Temple and Lehmann bounds for the Yukawa (Debye–Hückel) potential in the s wave

In the continuum in three dimensions, H = −½∇² + V(r) in atomic units, with V(r) = −e^(−0.2r)/r. Bound the lowest level E with ℓ = 0, using N-term polynomials in r times r e^(−r) or in r² times r e^(−0.25r²) as reduced radial functions. Errors are relative to the binding energy.

Bounds are rounded outwards (lower ones down, upper ones up), and Temple's parameter ρ is rounded down. Errors and the gap come from the printed numbers.

Temple's bound, E ≥ ⟨H⟩ − σ²/(ρ − ⟨H⟩) with σ² = ⟨H²⟩ − ⟨H⟩², follows from (H − E)(H − ρ) ≥ 0. It needs a ρ above ⟨H⟩ and no higher than the rest of this sector's spectrum. Interval arithmetic shows V ≥ 0.1721 − 0.00016038/sinh²(0.18r) − 0.1764 coth(0.18r). That Eckart potential, a constant plus ½[s(s − 1)α²/sinh²(αr) − bα coth(αr)] with α = 0.18, s = 0.99 and b = 1.96, adds ½[−b²/(2n + 2s)² − α²(n + s)²] to that constant for n nodes. It therefore has its second level at 0.1721 + ½[−(1.96/3.98)² − 0.3582²] ≈ −0.0133, so take ρ = −0.02. For reference, node counting gives −0.326808512 < E < −0.326808511. The tables give the N-term Ritz upper bound, that state's variance and Temple bound, and Lehmann's lower bound. Brackets give errors from the middle of the node count's interval.

For u = r e^(−r), Hu/u = 1/r − 0.5 − e^(−0.2r)/r. ⟨1/r⟩ = 1 and ⟨e^(−0.2r)/r⟩ = 100/121 ≈ 0.82644628, so ⟨H⟩ ≈ −0.32644628. The square is 1/r² − 1/r + 0.25 − 2e^(−0.2r)/r² + e^(−0.2r)/r + e^(−0.4r)/r², so ⟨H²⟩ ≈ 2.00000000 − 1.00000000 + 0.25000000 − 3.63636364 + 0.82644628 + 1.66666667 ≈ 0.10674931 and σ² ≈ 0.00018214. Temple subtracts 0.00018214/0.30645 ≈ 0.0005944.
With u normalized and ru added, the matrices of 1, H and H² are S ≈ [[1, 1.5], [1.5, 3]], H ≈ [[−0.326446, −0.501315], [−0.501315, −0.52452]] and G ≈ [[0.106749, 0.159602], [0.159602, 1.00086]]. From the unrounded entries, Ritz's equation is λ² − 0.00011383558λ − 0.10678516 ≈ 0. Lehmann's bound, the best Temple bound in the span, is the root below ρ of det(G − ρH − λ(H − ρS)), here λ² − 2.6201451λ − 0.96358851 ≈ 0.
N | Ritz | its σ² | its Temple bound | Lehmann
1 | −0.326446 (0.11%) | 0.0001821 | −0.32705 (0.074%) | −0.32705 (0.074%)
2 | −0.326723 (0.026%) | 0.000362 | −0.3280 (0.36%) | −0.32697 (0.049%)
3 | −0.326808483 (8.7×10⁻⁶%) | 3.03×10⁻⁷ | −0.32680948 (0.00030%) | −0.32680878 (0.000082%)
At N = 3, the Ritz state's innermost 1% of probability carries 85% of σ², and its outermost 1% carries 2%. The node count's ρ = −0.013 would take Lehmann's bound to −0.32680876 (0.000076%).

For u = r e^(−0.25r²), Hu/u = 0.75 − 0.125r² − e^(−0.2r)/r. ⟨r²⟩ = 3 and ⟨e^(−0.2r)/r⟩ ≈ 0.626189, so ⟨H⟩ ≈ −0.251189. The square is 0.5625 − 0.1875r² + 0.015625r⁴ − 1.5e^(−0.2r)/r + 0.25r e^(−0.2r) + e^(−0.4r)/r², so ⟨H²⟩ ≈ 0.5625 − 0.5625 + 0.2344 − 0.9393 + 0.2764 + 0.7466 ≈ 0.3181 and σ² ≈ 0.2550. Temple subtracts 0.2550/0.2312 ≈ 1.103.
Adding r²u gives S ≈ [[1, 3], [3, 15]], H ≈ [[−0.251189, −0.730729], [−0.730729, 0.0978004]] and G ≈ [[0.318079, 0.433518], [0.433518, 2.96986]]. From the unrounded entries, Ritz's equation is λ² − 0.119057λ − 0.0930885 ≈ 0. Lehmann's is λ² − 0.00106240λ − 1.39313 ≈ 0.
N | Ritz | its σ² | its Temple bound | Lehmann
1 | −0.251 (23%) | 0.255 | −1.36 (316%) | −1.36 (316%)
2 | −0.251 (23%) | 0.261 | −1.39 (325%) | −1.180 (261%)
3 | −0.2909 (11%) | 0.2557 | −1.235 (278%) | −0.882 (170%)
4 | −0.29348 (10%) | 0.26977 | −1.280 (292%) | −0.837 (156%)
6 | −0.3059 (6.4%) | 0.274 | −1.265 (287%) | −0.714 (118%)
8 | −0.3118 (4.6%) | 0.273 | −1.248 (282%) | −0.644 (97%)
At N = 8 (0.8 s), the Ritz state's innermost 1% of probability carries 81% of σ², and its outermost 1% carries 1%.

With ρ = −0.02, the tables give at best −0.32680878 ≤ E ≤ −0.326808483, a gap of 0.000091%.